Three lower bounds compared for a linear-plus-quartic potential in three dimensions

(a) A particle in three dimensions has H = −∇² + V with V = 2r⁴ + r/2 (ħ²/2m = 1). E₀ is its lowest energy. Bound E₀ by a solvable potential, by a factorization and by Temple's inequality.
(b) As in (a), with V = 2r⁴ + 2r.

Bounds are rounded outwards (lower ones down, upper ones up), and energy variances are rounded up. Gaps, percentages and ratios of misses come from the rounded numbers as printed.

(a) The ground state has no node, so work among radial states. Here ∇²ψ = ψ″ + 2ψ′/r, with weight r².

The harmonic potential V₀ = 4r² has levels eₙ = 2(4n + 3). Since
  V − V₀ + 23/15 = 2r⁴ − 4r² + r/2 + 23/15 = r(r − 1)²(2r + 4) + 2(r − 7/8)² + 1/480 ≥ 0
min–max gives E₀ ≥ 6 − 23/15 = 67/15.

For real W(r), integrating ‖ψ′ + Wψ‖² by parts gives H = A†A + U, with A = d/dr + W and U = V + div W − W², where div W = W′ + 2W/r (it is enough to treat ψ that vanish near r = 0). As A†A ≥ 0, E₀ ≥ inf U, and a number lies under U if the difference can be written with no negative term. With W = br² + ar, U = (2 − b²)r⁴ − 2abr³ − a²r² + (4b + 1/2)r + 3a, and inf U is largest near a = 1.62 and b = 0.422. For W = 2r²/5 + 33r/20,
  div W = 8r/5 + 99/20 and W² = 4r⁴/25 + 33r³/25 + 1089r²/400
  U = 46r⁴/25 − 33r³/25 − 1089r²/400 + 21r/10 + 99/20
  U − 29/6 = r(r − 1)²(46r/25 + 59/25) + (63/400)(r − 52/63)² + 59/6300 ≥ 0
so E₀ ≥ 29/6 > 4.83.

Let E₁ be the next level in this sector. The harmonic potential V₀ = 25r²/4 has levels eₙ = (5/2)(4n + 3). Since
  V − V₀ + 13/3 = 2r⁴ − 25r²/4 + r/2 + 13/3 = (r − 5/4)²(2r² + 5r + 17/8) + (r − 1)² + 5/384 ≥ 0
min–max gives E₁ ≥ 35/2 − 13/3 = 79/6. If E₁ ≥ ρ, then (H − E₀)(H − ρ) ≥ 0, so a state of mean energy η < ρ and variance σ² gives Temple's bounds η − σ²/(ρ − η) ≤ E₀ ≤ η.

For ψ = (1 + 3r)φ with φ = e^(−3r), (H − 6)ψ = (6r⁵ + 2r⁴ + 3r²/2 − 89r/2 + 21)φ. Averaging over the normalized φ², ⟨rⁿ⁺¹⟩/⟨rⁿ⟩ = (n + 3)/6, so ⟨r⟩ = 1/2, ⟨r²⟩ = 1/3, ⟨r³⟩ = 5/18, ⟨r⁴⟩ = 5/18, ⟨r⁵⟩ = 35/108, ⟨r⁶⟩ = 35/81, ⟨r⁷⟩ = 35/54, ⟨r⁸⟩ = 175/162, ⟨r⁹⟩ = 1925/972 and ⟨r¹⁰⟩ = 1925/486. Then
  ‖ψ‖² = ⟨9r² + 6r + 1⟩ = 3 + 3 + 1 = 7
  (ψ, (H − 6)ψ) = ⟨18r⁶ + 12r⁵ + 2r⁴ + 9r³/2 − 132r² + 37r/2 + 21⟩ = 70/9 + 35/9 + 5/9 + 5/4 − 44 + 37/4 + 21 = −5/18
  ‖(H − 6)ψ‖² = ⟨36r¹⁰ + 24r⁹ + 4r⁸ + 18r⁷ − 528r⁶ + 74r⁵ + 345r⁴/4 − 267r³/2 + 8173r²/4 − 1869r + 441⟩ = 3850/27 + 3850/81 + 350/81 + 35/3 − 6160/27 + 1295/54 + 575/24 − 445/12 + 8173/12 − 1869/2 + 441 = 12701/72
so η = 6 + (−5/18)/7 = 751/126 and σ² = (12701/72)/7 − (5/126)² < 25.2. Thus E₀ ≥ 751/126 − 25.2/(79/6 − 751/126) > 2.46.

So 4.83 ≤ E₀ ≤ 5.97, a gap of 22% of the zero-point energy. Numerically (uncertified) E₀ ≈ 5.178. On the same scale the lower bounds 4.46, 4.83 and 2.46 miss it by 14%, 6.7% and 52%, and the upper by 15%. Here the factorization comes 0.718/0.348 ≈ 2.1 times closer than the solvable potential.

(b) The harmonic potential V₀ = 4r² has levels eₙ = 2(4n + 3). Since
  V − V₀ + 1/6 = 2r⁴ − 4r² + 2r + 1/6 = r(r − 5/6)²(2r + 10/3) + (1/6)(r − 1)² + r/54 ≥ 0
min–max gives E₀ ≥ 6 − 1/6 = 35/6.

With W = kr² + br + a, U = (2 − k²)r⁴ − 2bkr³ − (2ak + b²)r² + (−2ab + 4k + 2)r + 3b − a² + 2a/r, and inf U is largest near a = 0.207, b = 1.27 and k = 0.790. For W = 3r²/4 + 13r/10 + 1/5,
  div W = 3r + 39/10 + 2/(5r) and W² = 9r⁴/16 + 39r³/20 + 199r²/100 + 13r/25 + 1/25
  U = 23r⁴/16 − 39r³/20 − 199r²/100 + 112r/25 + 193/50 + 2/(5r)
  r(U − 499/80) = 23r⁵/16 − 39r⁴/20 − 199r³/100 + 112r²/25 − 951r/400 + 2/5 = (r − 1)²[(r − 2/5)²(23r/16 + 43/40) + (r − 379/800)² + 2279/640000] ≥ 0
so E₀ ≥ 499/80 > 6.23.

The harmonic potential V₀ = 25r²/4 has levels eₙ = (5/2)(4n + 3). Since
  V − V₀ + 8/3 = 2r⁴ − 25r²/4 + 2r + 8/3 = (r − 7/6)²(2r² + 14r/3 + 23/12) + 13r/108 + 25/432 ≥ 0
min–max gives E₁ ≥ 35/2 − 8/3 = 89/6.

For ψ = (1 + 3r)φ with φ = e^(−3r), (H − 7)ψ = (6r⁵ + 2r⁴ + 6r² − 46r + 20)φ. Averaging over the normalized φ², ⟨rⁿ⁺¹⟩/⟨rⁿ⟩ = (n + 3)/6, so ⟨r⟩ = 1/2, ⟨r²⟩ = 1/3, ⟨r³⟩ = 5/18, ⟨r⁴⟩ = 5/18, ⟨r⁵⟩ = 35/108, ⟨r⁶⟩ = 35/81, ⟨r⁷⟩ = 35/54, ⟨r⁸⟩ = 175/162, ⟨r⁹⟩ = 1925/972 and ⟨r¹⁰⟩ = 1925/486. Then
  ‖ψ‖² = ⟨9r² + 6r + 1⟩ = 3 + 3 + 1 = 7
  (ψ, (H − 7)ψ) = ⟨18r⁶ + 12r⁵ + 2r⁴ + 18r³ − 132r² + 14r + 20⟩ = 70/9 + 35/9 + 5/9 + 5 − 44 + 7 + 20 = 2/9
  ‖(H − 7)ψ‖² = ⟨36r¹⁰ + 24r⁹ + 4r⁸ + 72r⁷ − 528r⁶ + 56r⁵ + 116r⁴ − 552r³ + 2356r² − 1840r + 400⟩ = 3850/27 + 3850/81 + 350/81 + 140/3 − 6160/27 + 490/27 + 290/9 − 460/3 + 2356/3 − 920 + 400 = 526/3
so η = 7 + (2/9)/7 = 443/63 and σ² = (526/3)/7 − (2/63)² < 25.1. Thus E₀ ≥ 443/63 − 25.1/(89/6 − 443/63) > 3.81.

So 6.23 ≤ E₀ ≤ 7.04, a gap of 13% of the zero-point energy. Numerically (uncertified) E₀ ≈ 6.323. On the same scale the lower bounds 5.83, 6.23 and 3.81 miss it by 7.8%, 1.5% and 40%, and the upper by 11%. Here the factorization comes 0.493/0.093 ≈ 5.3 times closer than the solvable potential.